Effective mass along ∇y from the ground state's density, in a body-centred orthorhombic lattice with space group Ibca

In the infinite continuum, H = −∇² + (∇²√ρ)/√ρ has ground state √ρ, where

ρ = 1 − 0.3 C₁ + 0.8 C₂
C₁ = sin x sin 2y cos z
C₂ = cos x sin y sin 2z

The coordinates are the phases of the reciprocal basis vectors, in which ∇² = ∂x² + 0.75∂y² + 1.25∂z². For small k along ∇y the lowest band is φ|k|². Bound φ = m/m*, which is also a mean-field condensate's superfluid fraction at this density.

Bounds are rounded outwards (lower ones down, upper ones up). Percentages come from the printed numbers.

For periodic u, the state √ρ exp(iκ(y + u)) has energy κ²J, where J = ⟨ρ|∇(y + u)|²⟩ is a mean over the cell. The best u is exact to order κ², so φ = min J/0.75. Subdividing the cell proves 0.19 ≤ ρ ≤ 1.81, so φ ≥ 0.19. By Cauchy–Schwarz, any conserved current also gives a lower bound. A uniform one gives φ ≥ 1/⟨1/ρ⟩ ≥ 0.88, and straight streamlines (Leggett) the mean of each line's harmonic mean, φ ≥ 0.89. At fixed y, ρ averages to 1, so no u(y) improves on φ ≤ 1.

Any u has a residual r = ∇·ρ∇(y + u), and correcting it would lower J by exactly ⟨r (−∇·ρ∇)⁻¹ r⟩. Replacing ρ there by its extremes puts the minimum between J − R/0.19 and J − R/1.81, where R = ⟨r (−∇²)⁻¹ r⟩. These 14 waves are needed, with −∇²f = tf:

wave | t | mean square
f₁ = sin x cos 2y cos z | 5.25 | 1/8
f₂ = cos x cos y sin 2z | 6.75 | 1/8
f₃ = sin 2y | 3 | 1/2
f₄ = sin 2x sin y sin z | 6 | 1/8
f₅ = cos 2x sin 2y | 7 | 1/4
f₆ = sin 2x sin 3y sin z | 12 | 1/8
f₇ = sin 4y | 12 | 1/2
f₈ = cos 2x sin 4y | 16 | 1/4
f₉ = sin 2x sin y sin 3z | 16 | 1/8
f₁₀ = sin 4y cos 2z | 17 | 1/4
f₁₁ = cos 2x sin 4y cos 2z | 21 | 1/8
f₁₂ = sin 2x sin 3y sin 3z | 22 | 1/8
f₁₃ = sin 2y cos 4z | 23 | 1/4
f₁₄ = cos 2x sin 2y cos 4z | 27 | 1/8

∇y·∇C₁ = 1.5 f₁ and ∇y·∇C₂ = 0.75 f₂. So u = 0 has r = −0.45 f₁ + 0.6 f₂ and R = 0.45²×(1/8)/5.25 + 0.6²×(1/8)/6.75 ≈ 0.01149, giving 0.919 ≤ φ ≤ 0.992. Next vary u in f₁ and f₂.

−∇·(C₁∇f₁) = (3/4) f₇ − f₈ + (17/16) f₁₀ − (21/16) f₁₁
−∇·(C₂∇f₁) = −(9/32) f₄ + (21/32) f₆ − (29/32) f₉ + (41/32) f₁₂
−∇·(C₁∇f₂) = (15/32) f₄ + (27/32) f₆ + (35/32) f₉ + (47/32) f₁₂
−∇·(C₂∇f₂) = (3/16) f₃ + (7/16) f₅ − (23/16) f₁₃ − (27/16) f₁₄

With coefficients c₁ and c₂, J = 0.75 + 0.1125 c₁ − 0.15 c₂ + 0.65625 c₁² + 0.84375 c₂². Near its minimum, u = −0.086 f₁ + 0.089 f₂ has J ≈ 0.73851 and
r = 0.0015 f₁ − 0.00075 f₂ − 0.01335 f₃ − 0.006834375 f₄ − 0.03115 f₅ + 0.067678125 f₆ − 0.01935 f₇ + 0.0258 f₈ − 0.033146875 f₉ − 0.0274125 f₁₀ + 0.0338625 f₁₁ + 0.127365625 f₁₂ + 0.10235 f₁₃ + 0.12015 f₁₄.
Then R ≈ 0.000438 (its largest parts being 26% from f₁₃, 21% from f₁₂ and 15% from f₁₄), so 0.9816 ≤ φ ≤ 0.9844. The best u has the symmetry of ∇y·∇ρ, and all such waves up to a cutoff give:

symmetrized waves in u | J/0.75 ≤ | φ ≥ | φ ≤ | width/(1 − φ) | time
5 with t ≤ 6.75 | 0.9847 | 0.9817 | 0.9844 | 17% | 1 ms
11 with t ≤ 12 | 0.9846 | 0.9822 | 0.9843 | 13% | 1 ms
25 with t ≤ 21 | 0.9845 | 0.9823 | 0.9843 | 12% | 4 ms
56 with t ≤ 35.75 | 0.98404 | 0.98387 | 0.98402 | 0.94% | 1 ms
125 with t ≤ 60.25 | 0.984000 | 0.983973 | 0.983998 | 0.16% | 2 ms
276 with t ≤ 102 | 0.9839937 | 0.9839908 | 0.9839934 | 0.016% | 21 ms
502 with t ≤ 152 | 0.98399306 | 0.98399255 | 0.98399301 | 0.0029% | 15 ms

So 1.01626738 ≤ m*/m ≤ 1.01626786. Second order in ρ − 1 gives 1 − 0.01149/0.75, which is provably too high, by about 4.3% of 1 − φ. Along ∇x, φ lies in [0.9852, 0.9853], so that direction is lighter. Along ∇z, φ lies in [0.9318, 0.9319], so that direction is heavier.

Changing the modulation gives:

ρ | second order | certified φ
1 − 0.15 C₁ + 0.4 C₂ | 0.9962 | [0.9961, 0.9962]
1 + 0.8 C₂ | 0.9911 | [0.9907, 0.9908]
1 − 0.3 C₁ | 0.9936 | [0.9935, 0.9936]